The equation of state of the Hubbard model on the stub chain

Spin-½ electrons move on an infinite one-dimensional lattice with sites A, B and C in each cell. Each cell's bonds, with the far end's cell offset in brackets, are of two types:
  α (backbone): A–B, B–A(1), with t = 1
  β (stubs): A–C, with t = 0.5
Coordination numbers are 3 for A, 2 for B, and 1 for C.

  H = −Σ_bonds t T_ij + Σ_sites U d_i,

with T_ij = Σ_σ (c†_iσ c_jσ + h.c.), n_i = n_i↑ + n_i↓ and d_i = n_i↑ n_i↓. Here U = 1. Let e(n) be the ground-state energy per site at n electrons per site. What do bounds on it prove about the chemical potential, the charge gap at n = 2/3 and phase separation?

Bounds are rounded outwards (lower ones down, upper ones up), the lines' intercepts down and trial values Φ up. Percentages come from the printed numbers.

Lower bounds come from Anderson's argument. In a symmetry-averaged state equivalent terms have equal means, so one cell of H − μ Σ n_i has the same mean as any cluster operator h with the same total coefficient for each type of term. That mean is at least the lowest level of h over all particle numbers. The coefficients are optimized on the sites B0 A1 B1 C1, and then on B0 A1 B1 A2 B2 C2 A3 B3, there with T_ij and S_i·S_j allowed on further pairs (S_i the spin at i), in 8 s a point. Sites are named by position, so B1 is site B of cell 1. Upper bounds are from matrix-product states of bond dimension up to 56. The gap between the two is given relative to the energy that the upper bound gains over uncorrelated sites, filled at random so as to minimize just the on-site terms.

At n = 2/3, with sites numbered from 1 as listed, the coefficients on four sites, at μ = 0.05, round to
  h = −2(T_12 + T_23)/2 − 0.5 T_24 + d_2 + (d_1 + d_3)/2 + d_4 − 0.05 n_2 − 0.05(n_1 + n_3)/2 − 0.05 n_4.
With 0, 1, 2, … electrons the lowest levels are about 0.00, −1.54, −2.816, −2.814, −2.71, −2.34, −1.52, 0.44, 2.70. The proved minimum gives e ≥ [−2.8158 + 0.05 × 2]/3 ≥ −0.9053. A separate certificate, not shown, has less rounded coefficients, and its own minimum over all particle numbers gives −0.9050.

The table's other lower bounds, including all those on 8 sites, come from separate certificates that are not shown. Unless stated otherwise, what follows uses the better lower bound in each row. Each certificate holds at every density, as a line of slope μ below e(n).
n | lower bound, 4 sites | lower bound, 8 sites | upper bound | uncorrelated sites | gap | the better bound's line
1/6 | −0.3437 | −0.3365 | −0.3280 | 0 | 2.6% | −0.0114 − 1.951n
1/3 | −0.6573 | −0.6077 | −0.5899 | 0 | 3.0% | −0.1407 − 1.401n
1/2 | −0.9132 | −0.7805 | −0.7507 | 0 | 4.0% | −0.434 − 0.693n
2/3 | −0.9050 | −0.8376 | −0.8176 | 0 | 2.4% | −0.793 − 0.067n
5/6 | −0.8932 | −0.8308 | −0.7978 | 0 | 4.1% | −0.9592 + 0.154n
1 | −0.8522 | −0.7769 | −0.7561 | 0 | 2.8% | −1.2769 + 0.5n
7/6 | −0.7265 | −0.6641 | −0.6311 | 0.1667 | 4.1% | −1.6511 + 0.846n
Exactly, e(0) = 0 and e(2) = 1.

Since e is convex, its slopes on either side of n lie between those of any chords to a lower and a higher density. The best chords give:
  n = 1/6: μ ≥ (−0.3365 − 0)/(1/6) ≥ −2.02 and μ ≤ (−0.5899 + 0.3365)/(1/6) ≤ −1.52
  n = 1/3: μ ≥ (−0.6077 + 0.3280)/(1/6) ≥ −1.68 and μ ≤ (−0.7507 + 0.6077)/(1/6) ≤ −0.85
  n = 1/2: μ ≥ (−0.7805 + 0.5899)/(1/6) ≥ −1.15 and μ ≤ (−0.8176 + 0.7805)/(1/6) ≤ −0.22
  n = 2/3: μ ≥ (−0.8376 + 0.7507)/(1/6) ≥ −0.53 and μ ≤ (−0.7978 + 0.8376)/(1/6) ≤ 0.24
  n = 5/6: μ ≥ (−0.8308 + 0.8176)/(1/6) ≥ −0.08 and μ ≤ (−0.7561 + 0.8308)/(1/6) ≤ 0.45
  n = 1: μ ≥ (−0.7769 + 0.7978)/(1/6) ≥ 0.12 and μ ≤ (−0.6311 + 0.7769)/(1/6) ≤ 0.88
  n = 7/6: μ ≥ (−0.6641 + 0.7561)/(1/6) ≥ 0.55 and μ ≤ (1 + 0.6641)/(5/6) ≤ 2.00
The charge gap at n = 2/3, the jump of the slope, is at most 0.24 + 0.53 = 0.77. Chords cannot show that it is positive.

If two densities coexist, e is linear between them. That rules out these pairs, and any that enclose them:
  0 and 1/3: mixed with weights 1/2 and 1/2, they have energy at least −0.3039, but e(1/6) ≤ −0.3280;
  1/6 and 1/2: mixed with weights 1/2 and 1/2, they have energy at least −0.5585, but e(1/3) ≤ −0.5899;
  1/3 and 2/3: mixed with weights 1/2 and 1/2, they have energy at least −0.7227, but e(1/2) ≤ −0.7507;
  1/2 and 5/6: mixed with weights 1/2 and 1/2, they have energy at least −0.8057, but e(2/3) ≤ −0.8176;
  5/6 and 7/6: mixed with weights 1/2 and 1/2, they have energy at least −0.7475, but e(1) ≤ −0.7561;
  1 and 2: mixed with weights 5/6 and 1/6, they have energy at least −0.4808, but e(7/6) ≤ −0.6311.

At a given μ the density minimizes e − μn. A line a + sn and a trial value Φ of e − μn then require a + (s − μ)n ≤ Φ.
  At μ = −1.4 the state with n = 1/3 reaches −0.1232, so n ≥ (−0.1232 + 0.0114)/(−1.951 + 1.4) ≥ 0.20 and n ≤ (−0.1232 + 0.4340)/(−0.693 + 1.4) ≤ 0.44.
  At μ = −0.8 the state with n = 1/2 reaches −0.3507, so n ≥ (−0.3507 + 0.1407)/(−1.401 + 0.8) ≥ 0.34 and n ≤ (−0.3507 + 0.7930)/(−0.067 + 0.8) ≤ 0.61.
  At μ = −0.3 the state with n = 2/3 reaches −0.6176, so n ≥ (−0.6176 + 0.4340)/(−0.693 + 0.3) ≥ 0.46 and n ≤ (−0.6176 + 0.9592)/(0.154 + 0.3) ≤ 0.76.
  At μ = 0.3 the state with n = 1 reaches −1.0561, so n ≥ (−1.0561 + 0.7930)/(−0.067 − 0.3) ≥ 0.71 and n ≤ (−1.0561 + 1.6511)/(0.846 − 0.3) ≤ 1.09.